Bound states of a network with five attractive vertices and one lead

The wires are AB, DF of length 1; AD of length 2; AC, BE, CF, DE of length 3. A half-infinite lead starts at E. A continuous ψ has the energy ∫ψ′² + Σαψ(vertex)², with α = −1 at A, B, C, D and F; α = 0 at E. Count the levels λ = −κ² below the continuum, and bound them.

Bounds on λ and κ are rounded outwards (lower ones down, upper ones up), and for the supersolution κ coth κℓ is rounded down and κ/sinh κℓ up. Percentages and factors come from the printed bounds, and are rounded up.

For given vertex values, named after the vertices, the least energy is approached with ψ linear on the wires and nearly constant on the leads:

5A²/6 + B²/3 − C²/3 + 5D²/6 + 2E²/3 + F²/3 − 2AB − 2AC/3 − AD − 2BE/3 − 2CF/3 − 2DE/3 − 2DF
= (1/3)(B − 3A − E)² − (1/3)(C + A + F)² + (1/3)(E − 3A − D)² − (29/6)(A + 9D/29 − 2F/29)² + (28/29)(D − 8F/7)² − (4/7)F².

With three negative squares, there are exactly three negative levels.

Cutting every wire at its midpoint lowers all levels, and forcing ψ = 0 at a vertex's neighbours raises the lowest. Either way, each attractive vertex is left at the centre of a star, whose κ solves one equation.

vertex | cut star | pinned star
A, D | κ[tanh(κ/2) + tanh(κ) + tanh(3κ/2)] = 1, κ ≤ 0.627 | unbound: Σ1/ℓ = 11/6 ≥ 1
B, F | κ[tanh(κ/2) + tanh(3κ/2)] = 1, κ ≤ 0.816 | unbound: Σ1/ℓ = 4/3 ≥ 1
C | κ[2 tanh(3κ/2)] = 1, κ ≤ 0.661 | κ[2 coth(3κ)] = 1, κ ≥ 0.429

So −0.666 ≤ λ₁ ≤ −0.184.

For given vertex values, the least energy plus κ²∫ψ² is a quadratic form. Its matrix Q has the diagonal α + κ×(leads) + Σκ coth κℓ and the off-diagonals −κ/sinh κℓ. At κ = 0.68, (κ coth κℓ, κ/sinh κℓ) is (1.149, 0.927) for ℓ = 1; (0.775, 0.374) for ℓ = 2; (0.703, 0.180) for ℓ = 3. Rounded down and applied to (37, 42, 39, 38, 7, 50), Q gives

A: 1.627×37 − 0.927×42 − 0.180×39 − 0.374×38 = 0.033
B: 0.852×42 − 0.927×37 − 0.180×7 = 0.225
C: 0.406×39 − 0.180×(37 + 50) = 0.174
D: 1.627×38 − 0.374×37 − 0.180×7 − 0.927×50 = 0.378
E: 2.086×7 − 0.180×(42 + 38) = 0.202
F: 0.852×50 − 0.180×39 − 0.927×38 = 0.354

Such a positive vector with no negative row (a supersolution) makes Q positive semidefinite, so λ₁ ≥ −0.4624. In general Q has one negative pivot for each level below −κ². Take the pivots from A to F.

At κ = 0.677 they are 1.62, 0.319, 0.348, 1.36, 1.89, 0.0031, and at 0.676 the negative one is F's −0.0046, so −0.4584 ≤ λ₁ ≤ −0.4569.
At κ = 0.463 they are 1.23, −0.162, 0.229, 1.35, 1.50, 0.0010, and at 0.462 the negative ones are B's −0.16 and F's −0.0050, so −0.21437 ≤ λ₂ ≤ −0.21344.
At κ = 0.313 they are 1.02, −0.489, −0.071, 1.44, 1.67, 4.1×10⁻⁵, and at 0.312 the negative ones are B's −0.49, C's −0.073 and F's −0.0050, so −0.09797 ≤ λ₃ ≤ −0.09734.

Against those upper bounds, κ² of the deepest cut stars overstates the binding energies by at most 46%, a factor of 3.2 and a factor of 4.5, and the supersolution, with κ set just above the numerical ground state's, overstates the first by at most 1.3%.

With R the inverse of the zero-energy form's matrix, changing one α by −1/Rᵥᵥ makes that form singular, and a level passes through zero.

vertex | α | Rᵥᵥ | the count becomes
A | −1 | −1/4 | 2 for α ≥ 3
B | −1 | −5/4 | 2 for α ≥ −1/5
C | −1 | −4 | 2 for α ≥ −3/4
D | −1 | −5/4 | 2 for α ≥ −1/5
E | 0 | 1 | 4 for α < −1
F | −1 | −7/4 | 2 for α ≥ −3/7 ≈ −0.429